Ising model on the centred square lattice: how to share the energy among clusters

The infinite centred square lattice consists of the integer points (x, y), of type A where x + y is even and B where it is odd, with metric R² = x² + y². Each site has a spin σ = ±1, and H = Σ J σᵢσⱼ, counting each pair once, with couplings labelled by symmetry class.

class | R² | example | pairs per site
1 | 1 | (0,0) to (1,0), A–B | 2
2 | 2 | (0,0) to (1,1), A–A | 1
2′ | 2 | (1,0) to (0,1), B–B | 1

Bound the ground-state energy per site, E₀, for (J₁, J₂, J₂′) = (5, 1, 5) and (5, −2, 5).

With spatial averages C = ⟨σᵢσⱼ⟩, the energy per site is E = 2J₁C₁ + J₂C₂ + J₂′C₂′. If a cluster's energy ε averages to E over its symmetry images, then E₀ ≥ min ε. Equal shares divide each coefficient by the number of such terms in the cluster. Optimized shares, from a linear program, move weight between terms that are congruent under the lattice's symmetries. Consistent marginals also allow differences of congruent products that are not in H, which average to zero too. Every bound is checked exactly on all states. The clusters need not be nested, and a site's letter also stands for its value.

sites | cluster | terms in C₁, C₂, C₂′ | states up to symmetry
4 | a (0,0), b (1,0), c (0,1), d (1,1) | 4, 1, 1 | 9
9 | a (0,−1), b (1,−1), c (2,−1), d (0,0), e (1,0), f (2,0), g (0,1), k (1,1), l (2,1) | 12, 4, 4 | 102
10 | a (1,−1), b (2,−1), c (0,0), d (1,0), e (2,0), f (−1,1), g (0,1), k (1,1), l (−1,2), m (0,2) | 12, 7, 3 | 312
13 | a (1,−1), b (0,0), c (1,0), d (2,0), e (−1,1), f (0,1), g (1,1), k (2,1), l (3,1), m (0,2), o (1,2), p (2,2), r (1,3) | 16, 12, 4 | 1236

The 4-site cluster can be checked by hand. The table below lists its states up to symmetry and a flip of all spins, with their sums of the terms in C₁, C₂, C₂′, and their energies.
For (5, 1, 5), equal shares for (C₁, C₂, C₂′) are (5/2, 1, 5), which gives ε₁ ≥ −6.
For (5, −2, 5), equal shares are (5/2, −2, 5), which gives ε₂ ≥ −7.

abcd | sums of its terms | 2ε₁ | 2ε₂
++++ | 4, 1, 1 | 32 | 26
+++− | 0, −1, 1 | 8 | 14
++−+ | 0, 1, −1 | −8 | −14
++−− | 0, −1, −1 | −12 | −6
+−−+ | −4, 1, 1 | −8 | −14

For (5, 1, 5), take σ = −1 only where x ≡ 0 mod 2 (4-site √2×√2 cell). Its moments (C₁, C₂, C₂′) are (0, −1, −1), so E₀ ≤ −6. The table gives a lowest state of each cluster under equal shares, and its lower bounds. Gaps, in brackets, are relative to the ordering energy (a uniformly random configuration’s energy minus this one’s), 6. Consistent marginals gain nothing over optimized shares on these clusters. An entry “same” repeats the bound to its left.

sites | lowest state | equal | optimized
4 | ++−− | −6 | same
9 | +−+−−−+−+ | −22/3 (22%) | −6
10 | ++−−−+++−− | −6 | same
13 | ++−+−+−+−+−++ | −47/6 (31%) | −6

So E₀ = −6. On 9 sites equal shares pick +−+−−−+−+, which, averaged over the cluster's symmetries, gives ⟨be⟩ = 1 but ⟨ab⟩ = −1, although these are congruent.

For (5, −2, 5), take σ = −1 on type A and σ = +1 on type B. Its moments are (−1, 1, 1), so E₀ ≤ −7. Gaps, in brackets, are relative to the ordering energy, 7. Consistent marginals gain nothing over optimized shares on these clusters.

sites | lowest state | equal | optimized
4 | ++−+ | −7 | same
9 | +−+−−−+−+ | −31/3 (48%) | −7
10 | +++−++++−+ | −7 | same
13 | ++−+−+++−+−++ | −49/6 (17%) | −7

So E₀ = −7.

The linear programs for the two largest clusters took 0.09 s on 10 sites and 0.3 s on 13 sites.